Ground-state bootstrap of two capacitively coupled Josephson junctions

Superconducting islands 1 and 2 and the ground, 0, are joined by the junctions 1–0 (area 0.5) and 2–0. A junction of the default area, 1, has capacitance C and Josephson energy 2, in units of e²/2C. A further capacitance 2C joins 1–2. H = 4nᵀc⁻¹n + V, where c is the capacitance matrix in units of C, nⱼ = −i ∂/∂φⱼ counts Cooper pairs, with no cut-off, and
  V = −cos φ₁ − 2 cos φ₂.
Bound the ground energy E₀ on both sides.

Bounds, including derived ones, are rounded outwards (lower ones down, upper ones up). Gaps and growth factors come from the printed numbers, and keep two significant digits.

Here c = [2.5, −2; −2, 3], so the charging energy is (24n₁² + 32n₁n₂ + 20n₂²)/7. The ground state is invariant under (φ₁, φ₂) → (−φ₁, −φ₂). For an angle θ, write i[H, θ] = 2κm with [θ, m] = i, and V′ = i[m, V]. The stationarity of m sin tθ is the recursion 2κt⟨m cos tθ m⟩ = ⟨V′ sin tθ⟩ − ½κt³⟨cos tθ⟩. For instance, at t = 1:
  θ = φ₁: κ = 24/7, m = (3n₁ + 2n₂)/3, V′ = (3 sin φ₁ + 4 sin φ₂)/3
    ⟨m cos θ m⟩ = (21 − 72⟨cos φ₁⟩ − 21⟨cos 2φ₁⟩ − 28⟨cos(φ₁ + φ₂)⟩ + 28⟨cos(φ₁ − φ₂)⟩)/288
  θ = φ₂: κ = 20/7, m = 0.8n₁ + n₂, V′ = 0.8 sin φ₁ + 2 sin φ₂
    ⟨m cos θ m⟩ = 0.175 − 0.25⟨cos φ₂⟩ − 0.07⟨cos(φ₁ + φ₂)⟩ + 0.07⟨cos(φ₁ − φ₂)⟩ − 0.175⟨cos 2φ₂⟩

For a real periodic F, H is the local energy ε = (H exp F)/exp F plus a positive form in the operators ∂ⱼ − ∂ⱼF. Take
  F = 0.2 cos φ₁ + 0.4 cos φ₂
  ∂₁F = −0.2 sin φ₁
  ∂₂F = −0.4 sin φ₂
  ε = (−52 − 55 cos φ₁ − 150 cos φ₂ + 12 cos 2φ₁ + 32 cos(φ₁ + φ₂) − 32 cos(φ₁ − φ₂) + 40 cos 2φ₂)/175
A sum of squares proves ε ≥ −1.33, so E₀ ≥ −1.33. With more harmonics,
  F = 0.24 cos φ₁ + 0.54 cos φ₂ − 0.01 cos 2φ₁ − 0.01 cos(φ₁ + φ₂) + 0.14 cos(φ₁ − φ₂) − 0.02 cos 2φ₂
  ε = (−18747 − 6164 cos φ₁ − 14704 cos φ₂ − 1372 cos 2φ₁ + 6792 cos(φ₁ + φ₂) − 2080 cos(φ₁ − φ₂) + 6608 cos 2φ₂ − 576 cos 3φ₁ − 1344 cos(2φ₁ + φ₂) + 2208 cos(2φ₁ − φ₂) − 1740 cos(φ₁ + 2φ₂) + 2280 cos(φ₁ − 2φ₂) − 2160 cos 3φ₂ + 24 cos 4φ₁ + 40 cos(3φ₁ + φ₂) − 112 cos(3φ₁ − φ₂) + 83 cos(2φ₁ + 2φ₂) + 524 cos(2φ₁ − 2φ₂) + 72 cos(φ₁ + 3φ₂) − 112 cos(φ₁ − 3φ₂) + 80 cos 4φ₂)/35000
Now ε ≥ −1, so E₀ ≥ −1.

At level L, an operator O combines products of up to L of V's exponentials, and of up to L − 1 with one nⱼ. Every state has ⟨O†O⟩ ≥ 0, and the ground state is stationary and has ⟨O†[H, O]⟩ ≥ 0 too. The least and greatest ⟨H⟩ that they allow bound E₀, by exactly checked semidefinite duals. The gap is from the lower bound to the best trial energy, relative to the energy gained from V, −E₀ ≈ 0.770.

L | operators | lower, from ⟨O†O⟩ alone | lower | upper | gap | seconds
1 | 7 | −1.121 | −0.958 | none | 0.24 | 0.05
2 | 23 | −0.804 | −0.7746 | 1.157 | 0.0062 | 0.1
3 | 51 | −0.7735 | −0.7698597 | −0.276 | 1.3×10⁻⁵ | 0.8

Trial states give E₀ ≤ −0.734 (a product state) and E₀ ≤ −0.7698500 (all |nⱼ| ≤ 15). The bootstrap's upper bound can't pass about −0.52, the ground energy with n shifted by (0.5, 0), whose commutators are the same. With constraints left out at level 3:

restriction | lower | distance from the best trial energy grows by
only multiples of one term's angle | −0.7742 | ×450
⟨O†[H, O]⟩ ≥ 0 only at level 2, stationarity kept | −0.77019 | ×35
no product of three exponentials | −0.77000 | ×15
no new operator uses φ₁ | −0.7723 | ×250
no new operator uses φ₂ | −0.7731 | ×340

The constraints bound other means too. The last two columns are uncertified.

mean of | certified at level 3, with ⟨H⟩ ≤ the trial energy | an optimum of ⟨O†O⟩ ≥ 0 at level 1 | product state
cos φ₁ | [0.3311, 0.3323] | 0.48 | 0.27
cos φ₂ | [0.5360, 0.5371] | 0.61 | 0.52
n₁² | [0.07146, 0.07210] | 0.088 | 0.038
n₁n₂ | [−0.03055, −0.03012] | −0.051 | 0 within 10⁻⁴
n₂² | [0.18415, 0.18511] | 0.18 | 0.15

O = 0.9 sin φ₁ − sin φ₂ has zero mean, ⟨O[H, O]⟩ ≤ 2.167 and ⟨O²⟩ ≥ 0.663, so E₁ − E₀ ≤ 3.269 (diagonalization gives 1.677). Second-order perturbation theory gives −0.8458, which is provably too low. The harmonic approximation min V + ½Σω, with min V ≈ −3 and ω ≈ 1.512, 4, gives −0.244, which is provably too high.